Lehmann's bounds on four ¹Σ⁺ and two ³Σ⁺ levels of LiHe₂H⁶⁺ (line with spacings R, 3R/2 and R, R = 1.25 bohr)

Two electrons move in the continuum around fixed nuclei: He(1), Li, H and He(2) lie on a line in that order, with spacings R, 3R/2 and R, where R = 1.25. In atomic units Ĥ = h₁ + h₂ + 1/r₁₂, with h = −∇²/2 − 2/r_He(1) − 3/r_Li − 1/r_H − 2/r_He(2). Energies omit the nuclear repulsion, 2/1.25 + 6/1.25 + 3/1.875 + 2/3.125 + 6/3.125 + 4/4.375 ≈ 11.474. The point group is C∞v, of whose rotations about the z axis only multiples of 45° are used to sort the states. In each of the sectors ¹Σ⁺ (totally symmetric) and ³Σ⁺, the levels are E₀ ≤ E₁ ≤ …, with each multiplet counted once. Enclose the lowest few together.

Energy bounds are rounded outwards (lower ones and ρ down, upper ones up), and certified gaps are rounded up. Heights above E₀ and their percentages come from the printed bounds.

The states of h below −1.85 are counted by the eigenvalues above 1 of its Birman–Schwinger kernel. Expanding that in 1540 Sturmians, with a bound on the rest, shows that eigenvalue number 19 is at most 0.986, so there are only 18: 8×σ + 4×π + δ. Gaussian orbitals |i⟩ approximate those, and 4×σ + π more allow for correlation. Bounds on their residuals prove h ≥ Σ eᵢ|i⟩⟨i| − 1.85(1 − P), where P projects on all 24. These are the main ones used below, with their radius about the centre of charge, their mean inverse distance from each kind of centre (which shows where they sit) and their e:

orbital | √⟨r²⟩ | ⟨1/r_He(1)⟩ | ⟨1/r_Li⟩ | ⟨1/r_H⟩ | ⟨1/r_He(2)⟩ | e
1σ | 0.974 | 0.88 | 2.94 | 0.52 | 0.31 | −7.329
2σ | 1.91 | 2.06 | 1.02 | 0.38 | 0.26 | −4.893
3σ | 2.16 | 0.30 | 0.42 | 1.10 | 1.65 | −4.417
4σ | 1.76 | 0.42 | 0.74 | 0.96 | 0.96 | −3.584
5σ | 2.1 | 0.58 | 0.70 | 0.62 | 0.43 | −2.754
6σ | 2.4 | 0.71 | 0.72 | 0.54 | 0.45 | −2.369

Without repulsion a configuration has its bare energy, the sum of its e. A state with an electron outside P is only known to lie above −7.329 − 1.85 = −9.179, a ceiling on every bound from these orbitals. Bazley's projection restores part of the repulsion: by Cauchy–Schwarz, 1/r₁₂ is at least the operator that is (Q r₁₂ Q)⁻¹ on a set Q of configurations and 0 elsewhere, so that replacement lowers every level.

Alone in Q, a configuration is lifted by 1/⟨r₁₂⟩, which is less than its true ⟨1/r₁₂⟩, while the others stay at their bare energies. The lowest few are:

sector | configuration | bare | ⟨r₁₂⟩ | bare + 1/⟨r₁₂⟩ | ⟨1/r₁₂⟩
¹Σ⁺ | (1σ)² | −7.329 − 7.329 = −14.658 | 0.7490 | −13.32 | 1.83
¹Σ⁺ | 1σ 2σ | −7.329 − 4.893 = −12.222 | 1.242 | −11.42 | 1.07
¹Σ⁺ | 1σ 3σ | −7.329 − 4.417 = −11.746 | 2.813 | −11.39 | 0.408
¹Σ⁺ | 1σ 4σ | −7.329 − 3.584 = −10.913 | 2.085 | −10.43 | 0.702
¹Σ⁺ | 1σ 5σ | −7.329 − 2.754 = −10.083 | 1.958 | −9.57 | 0.667
³Σ⁺ | 1σ 2σ | −7.329 − 4.893 = −12.222 | 1.419 | −11.52 | 0.801
³Σ⁺ | 1σ 3σ | −7.329 − 4.417 = −11.746 | 2.818 | −11.39 | 0.391
³Σ⁺ | 1σ 4σ | −7.329 − 3.584 = −10.913 | 2.122 | −10.44 | 0.590
³Σ⁺ | 1σ 5σ | −7.329 − 2.754 = −10.083 | 1.972 | −9.58 | 0.599
³Σ⁺ | 1σ 6σ | −7.329 − 2.369 = −9.698 | 2.124 | −9.23 | 0.629

That projection supplies a ρ ≤ Eₙ. Take the lowest n Ritz functions ψ of K correlated Gaussians, with upper bounds λ and residuals r = (Ĥ − λ)ψ. If their matrix of (Ĥ − x)(Ĥ − ρ) has k negative eigenvalues, then at least k levels lie between x and ρ, so Eₙ₋ₖ > x. That is Lehmann's bound. Even with half its kinetic energy, h is certified to stay above −14.1. So with T the electrons' kinetic energy and any s > 0, Ĥ + c ≥ (T + s)/2 for c = 28.2 + s/2. Dividing the product by Ĥ + c gives a weighted bound, in which (ρ + c)μ takes the place of ‖r‖² when x is near λ, for a certified μ ≥ 2⟨r|(T + s)⁻¹|r⟩. For comparison, "one by one" estimates the gap from applying that to single functions from the top down, each taking as its ρ the better of the result for the level above and Bazley's bound on it.

¹Σ⁺ has 12·13/2 (σ⊗σ) + 5·6/2 (π⊗π) + 1·2/2 (δ⊗δ) = 94 configurations. With Q made from the lowest orbitals:

orbitals | size of Q | E₀ ≥ | E₁ ≥ | E₂ ≥ | E₃ ≥ | E₄ ≥
1 | 1 | −13.323 | −12.222 | −11.746 | −10.913 | −10.083
2 | 3 | −13.296 | −11.746 | −11.370 | −10.913 | −10.083
3 | 6 | −13.292 | −11.420 | −11.328 | −10.913 | −10.083
4 | 10 | −13.269 | −11.414 | −11.321 | −10.366 | −10.083
7 | 16 | −13.249 | −11.412 | −11.318 | −10.360 | −9.698
12 | 27 | −13.243 | −11.403 | −11.300 | −10.347 | −9.542
18 | 47 | −13.227 | −11.401 | −11.292 | −10.326 | −9.536
20 | 66 | −13.217 | −11.398 | −11.284 | −10.323 | −9.527
24 | 94 | −13.129 | −11.395 | −11.258 | −10.295 | −9.509

Take n = 4, ρ = −9.509, s = 10 and c = 33.2. In brackets is each Ritz value's gap to its weighted lower bound, with both rounded outwards:

K | λ₀ | λ₁ | λ₂ | λ₃ | seconds
8 | −12.765 (10.430) | −11.006 (7.244) | −10.706 (5.488) | −9.857 (5.112) | 0.2
16 | −12.894 (2.061) | −11.274 (2.591) | −11.013 (2.413) | −10.106 (2.768) | 0.4
32 | −12.951 (0.270) | −11.339 (0.869) | −11.114 (0.825) | −10.202 (1.709) | 1.0
64 | −12.967 (0.052) | −11.359 (0.141) | −11.141 (0.182) | −10.236 (0.455) | 2.7
128 | −12.9703 (0.0073) | −11.364 (0.021) | −11.146 (0.026) | −10.243 (0.075) | 8.9
256 | −12.97072 (0.00080) | −11.3650 (0.0026) | −11.1472 (0.0028) | −10.2441 (0.0086) | 34

At K = 256, the certified gaps compare with the estimates from the matrix's diagonal alone:

level | ‖r‖²/(ρ − λ) | unweighted gap | μ(ρ + c)/(ρ − λ) | weighted gap | one by one
E₀ | 1.49/3.46172 ≈ 0.43 | 0.45 | 0.000115·23.691/3.46172 ≈ 0.00079 | 0.00080 | 0.0016
E₁ | 1.44/1.8560 ≈ 0.78 | 0.96 | 0.000200·23.691/1.8560 ≈ 0.0026 | 0.0026 | 0.021
E₂ | 1.49/1.6382 ≈ 0.91 | 0.92 | 0.000192·23.691/1.6382 ≈ 0.0028 | 0.0028 | 0.0049
E₃ | 1.39/0.7351 ≈ 1.9 | 1.7 | 0.000263·23.691/0.7351 ≈ 0.0085 | 0.0086 | 0.0085

level | leading configurations (uncertified) | best enclosure | height above E₀
E₀ | (1σ)² 95% | [−12.97152, −12.97072] | —
E₁ | 1σ 3σ 87%, 1σ 2σ 11% | [−11.3676, −11.3650] | [1.60312, 1.60652] (±0.11%)
E₂ | 1σ 2σ 83%, 1σ 3σ 10% | [−11.1500, −11.1472] | [1.82072, 1.82432] (±0.099%)
E₃ | 1σ 4σ 91% | [−10.2527, −10.2441] | [2.71802, 2.72742] (±0.17%)

³Σ⁺ has 12·11/2 (σ⊗σ) + 5·4/2 (π⊗π) = 76 configurations. With Q made from the lowest orbitals:

orbitals | size of Q | E₀ ≥ | E₁ ≥ | E₂ ≥
2 | 1 | −11.746 | −11.518 | −10.913
3 | 3 | −11.520 | −11.383 | −10.913
4 | 6 | −11.513 | −11.372 | −10.400
7 | 10 | −11.512 | −11.371 | −10.398
12 | 18 | −11.495 | −11.368 | −10.385
18 | 34 | −11.492 | −11.367 | −10.371
20 | 51 | −11.490 | −11.366 | −10.369
24 | 76 | −11.478 | −11.363 | −10.357

Take n = 2, ρ = −10.357, s = 10 and c = 33.2. In brackets is each Ritz value's gap to its weighted lower bound, with both rounded outwards:

K | λ₀ | λ₁ | seconds
8 | −11.280 (4.440) | −11.173 (3.851) | 0.3
16 | −11.372 (1.976) | −11.286 (1.791) | 0.5
32 | −11.422 (0.463) | −11.322 (0.484) | 1.1
64 | −11.432 (0.081) | −11.332 (0.096) | 2.6
128 | −11.4336 (0.0084) | −11.334 (0.011) | 8.7
256 | −11.43383 (0.00098) | −11.3342 (0.0013) | 36

At K = 256, the certified gaps compare with the estimates from the matrix's diagonal alone:

level | ‖r‖²/(ρ − λ) | unweighted gap | μ(ρ + c)/(ρ − λ) | weighted gap | one by one
E₀ | 0.803/1.07683 ≈ 0.75 | 0.79 | 4.58×10⁻⁵·22.843/1.07683 ≈ 0.00097 | 0.00098 | 0.010
E₁ | 0.718/0.9772 ≈ 0.73 | 0.70 | 4.86×10⁻⁵·22.843/0.9772 ≈ 0.0011 | 0.0013 | 0.0011

level | leading configurations (uncertified) | best enclosure | height above E₀
E₀ | 1σ 2σ 84%, 1σ 3σ 15% | [−11.43481, −11.43383] | —
E₁ | 1σ 3σ 83%, 1σ 2σ 15% | [−11.3355, −11.3342] | [0.09833, 0.10061] (±1.1%)